Bounds from closed walks for the mass-imbalanced Hubbard model on a chain with four-rings and five sites per cell at n = 1

Spin-½ electrons move on an infinite one-dimensional lattice with sites A, B, C, D and E in each cell. Each cell's bonds, with the far end's cell offset in brackets, are of three types:
  α: A–E, with t↑ = 1, t↓ = 0.8
  β: B–C, C–D, B–C(1), C–D(1), with t↑ = 1, t↓ = 0.8
  γ: B–E, E–D(1), with t↑ = 2, t↓ = 1.6
Coordination numbers are 1 for A, 3 for B, D and E, and 4 for C.

  H = Σ_bonds [−t↑ T↑_ij − t↓ T↓_ij] + Σ_sites U d_i,

with T↑_ij = c†_i↑ c_j↑ + h.c., T↓_ij = c†_i↓ c_j↓ + h.c., n_i = n_i↑ + n_i↓ and d_i = n_i↑ n_i↓. Here U = 5. There is n = 1 electron per site, with any magnetization, and e is the ground-state energy per site. What do closed walks prove about e and ⟨d⟩?

Bounds are rounded outwards (lower ones down, upper ones up). Gaps come from the printed bounds, as does the percentage after “at least”, which is rounded down.

The Langer–Mattis bound. The lattice is bipartite, with A, B and D on one side and C and E on the other, so averaging over particle–hole conjugation makes every ⟨n_iσ⟩ = ½. Then b_iσ = (2n_i,−σ − 1)c_iσ has {b, b†} = 1 and ⟨{c, b†}⟩ = 0, so c and b obey Pauli's principle as two orbitals would. Since d = (c†b + b†c)/4 + n_σ/2, H is quadratic in them apart from U/4 per site, and a level ε of the spin-up hopping matrix gives the block [[ε, 25/36], [25/36, 0]] for spin up and 0.8 times that for spin down, with U shared in the ratio of the hoppings. Filling the negative levels gives
  e ≥ 1.25 − avg √(0.81ε² + 1.5625),
where avg is the mean over that matrix's spectrum. The Fermi sea of the mean hopping in a staggered magnetic field ±Δ has ⟨d_i⟩ = ¼ − m_i², m_i being its staggered shift of ⟨n_i↑⟩. With |U|m² ≥ 2Δm − Δ²/|U|,
  e ≤ 1.25 + Δ²/5 − avg √(0.81ε² + Δ²).

At wave number k the levels solve ε⁵ − (13 + 4 cos k)ε³ + (4 + 4 cos k)ε = 0. Let w count the walks of j steps to each site, weighted by the product of their t. Then Σw², averaged over the start, is M_2j = avg ε^2j.
  From A, by j:
    1: 1 on E. Σw² = 1.
    2: 2 on B, D(1); 1 on A. Σw² = 9.
    3: 9 on E; 4 on C, C(1). Σw² = 113.
    4: 26 on B, D(1); 9 on A; 4 on B(−1), D, B(1), D(2). Σw² = 1497.
    5: 113 on E; 60 on C, C(1); 16 on E(−1), E(1); 8 on C(−1), C(2). Σw² = 20609.
    6: 346 on B, D(1); 113 on A; 100 on B(−1), D, B(1), D(2); 16 on A(−1), A(1); 8 on B(−2), D(−1), B(2), D(3). Σw² = 292969.
  From B (and likewise D), by j:
    1: 2 on E; 1 on C, C(1). Σw² = 6.
    2: 6 on B, D(1); 2 on A; 1 on B(−1), D, B(1), D(2). Σw² = 80.
    3: 26 on E; 14 on C, C(1); 4 on E(−1), E(1); 2 on C(−1), C(2). Σw² = 1108.
    4: 80 on B, D(1); 26 on A; 24 on B(−1), D, B(1), D(2); 4 on A(−1), A(1); 2 on B(−2), D(−1), B(2), D(3). Σw² = 15828.
    5: 346 on E; 208 on C, C(1); 100 on E(−1), E(1); 52 on C(−1), C(2); 8 on E(−2), E(2); 4 on C(−2), C(3). Σw² = 231812.
  From C, by j:
    1: 1 on B(−1), B, D, D(1). Σw² = 4.
    2: 4 on E(−1), C, E; 2 on C(−1), C(1). Σw² = 56.
    3: 14 on B(−1), B, D, D(1); 4 on A(−1), A; 2 on B(−2), D(−1), B(1), D(2). Σw² = 832.
    4: 60 on E(−1), E; 56 on C; 32 on C(−1), C(1); 8 on E(−2), E(1); 4 on C(−2), C(2). Σw² = 12544.
    5: 208 on B(−1), B, D, D(1); 60 on A(−1), A; 52 on B(−2), D(−1), B(1), D(2); 8 on A(−2), A(1); 4 on B(−3), D(−2), B(2), D(3). Σw² = 191264.
  From E, by j:
    1: 2 on B, D(1); 1 on A. Σw² = 9.
    2: 9 on E; 4 on C, C(1). Σw² = 113.
    3: 26 on B, D(1); 9 on A; 4 on B(−1), D, B(1), D(2). Σw² = 1497.
    4: 113 on E; 60 on C, C(1); 16 on E(−1), E(1); 8 on C(−1), C(2). Σw² = 20609.
    5: 346 on B, D(1); 113 on A; 100 on B(−1), D, B(1), D(2); 16 on A(−1), A(1); 8 on B(−2), D(−1), B(2), D(3). Σw² = 292969.
    6: 1497 on E; 892 on C, C(1); 416 on E(−1), E(1); 216 on C(−1), C(2); 32 on E(−2), E(2); 16 on C(−2), C(3). Σw² = 4274321.
Carried on to j = 6, this gives M_2 = (1 + 2 × 6 + 4 + 9)/5 = 5.2, M_4 = (9 + 2 × 80 + 56 + 113)/5 = 67.6, M_6 = (113 + 2 × 1108 + 832 + 1497)/5 = 931.6, M_8 = (1497 + 2 × 15828 + 12544 + 20609)/5 = 13261.2, M_10 = 193693.2 and M_12 = 2887085.2.

In x = ε², the square root has negative even derivatives and positive odd ones. So Gauss's quadrature overestimates its mean, and Radau's, with an extra node at x = 0, underestimates it.
  One Gauss node, at M_2: e ≥ 1.25 − √(0.81 × 5.2 + 1.5625) ≥ −1.1531.
  One Radau node, at M_4/M_2 = 13 with weight M_2²/M_4 = 0.4, and Δ = 2: 1.25 + 0.8 − (0.6) × 2 − (0.4)√(0.81 × 13 + 4) gives e ≤ −0.6747.
More nodes are zeros of the orthogonal polynomials P_(j+1) = εP_j − a_j P_(j−1), with a_j = 5.2, 7.8, 220/169, 41750/5577, ≈4.3735, ≈1.1775. Numbers marked ≈ are rounded from exact fractions, which the later steps use. An equation with ≈ has rounded coefficients, and the nodes solve the exact one. Each sum is of weight × square root, and its bound is certified from unrounded values.
  Gauss, to M_6: 169x² − 2417x + 1144 = 0 at 0.49011 and 13.81167; 0.64645 × 1.39982 + 0.35355 × 3.57071 ≈ 2.16734, so e ≥ −0.9174.
  Radau, to M_8, Δ = 2: 429x² − 9347x + 44654 = 0 at 7.07434 and 14.71354; 0.56098 × 2.00000 + 0.16488 × 3.11933 + 0.27414 × 3.98973 ≈ 2.73002, so e ≤ −0.6800.
  Gauss, to M_10: x³ − 26.161x² + 166.64x − 29.605 ≈ 0 at 0.18288, 10.37504 and 15.60347; 0.60061 × 1.30791 + 0.21835 × 3.15694 + 0.18104 × 3.76846 ≈ 2.15710, so e ≥ −0.9071.
  Radau, to M_12, Δ = 2: x³ − 27.339x² + 192.29x − 152.16 ≈ 0 at 0.90356, 10.70763 and 15.72765; 0.45184 × 2.00000 + 0.15447 × 2.17529 + 0.22538 × 3.55994 + 0.16831 × 4.09138 ≈ 2.73066, so e ≤ −0.6806.
Walks of 16 steps give −0.9069 ≤ e ≤ −0.6806, and of 24 or 32 steps give −0.9068 ≤ e ≤ −0.6806, in <0.1 s. By Radau's rule the lower formula is at most −0.9067.

Anderson's bound instead spreads one cell of H − μN over equivalent terms of an operator h on the sites A0 B0 C0 E0 C1 D1, numbered from 1, and takes its lowest level over all particle numbers. Sites are named by position, so B1 is site B of cell 1. The best weights, at μ = 2.5, round to
  h = −0.8 T↓_14 − 3.2(T↓_23 + T↓_25 + T↓_36 + T↓_56)/4 − 3.2(T↓_24 + T↓_46)/2 − T↑_14 − 4(T↑_23 + T↑_25 + T↑_36 + T↑_56)/4 − 4(T↑_24 + T↑_46)/2 + 5 d_1 + 10(d_2 + d_6)/2 + 5(d_3 + d_5)/2 + 5 d_4 − 2.5 n_1 − 5(n_2 + n_6)/2 − 2.5(n_3 + n_5)/2 − 2.5 n_4.
With 0, 1, 2, … electrons the lowest levels are about 0.00, −5.92, −10.24, −12.84, −14.31, −15.57, −16.574, −15.57, −14.31, −12.84, −10.24, −5.92, 0.00. The proved minimum gives e ≥ [−16.5740 + 2.5 × 5]/5 = −0.8148.
Below, U varies, and the best bounds' gap is relative to |upper bound|.
U | Langer–Mattis | cluster | upper bound | gap
1.25 | −1.2549 | −1.2487 | −1.1764 | 6.1%
2.5 | −1.1135 | −1.0676 | −0.9668 | 10%
5 | −0.9068 | −0.8148 | −0.6806 | 20%
10 | −0.6419 | −0.5315 | −0.3961 | 34%
20 | −0.3846 | −0.2986 | −0.2073 | 44%
The cluster is better in every row. At large U the two formulas tend to −8.424/|U| and −4.212/|U|.

At U = 5, a matrix-product state of bond dimension 100 improves the upper bound to −0.7590, so at least 34% of the gap between the two 32-step bounds lies on the upper side. Thus −0.8148 ≤ e ≤ −0.7590. The lower bound comes from the cluster, as worked above. Since e is concave in U with slope ⟨d⟩, the chord to U = 10 gives ⟨d⟩ ≥ (−0.5315 + 0.7590)/5 ≥ 0.045, and that to U = 2.5 gives ⟨d⟩ ≤ (−0.7590 + 1.0676)/2.5 ≤ 0.124. Uncertified, the lower formula's slope is 0.070, and the best trial state has 0.080.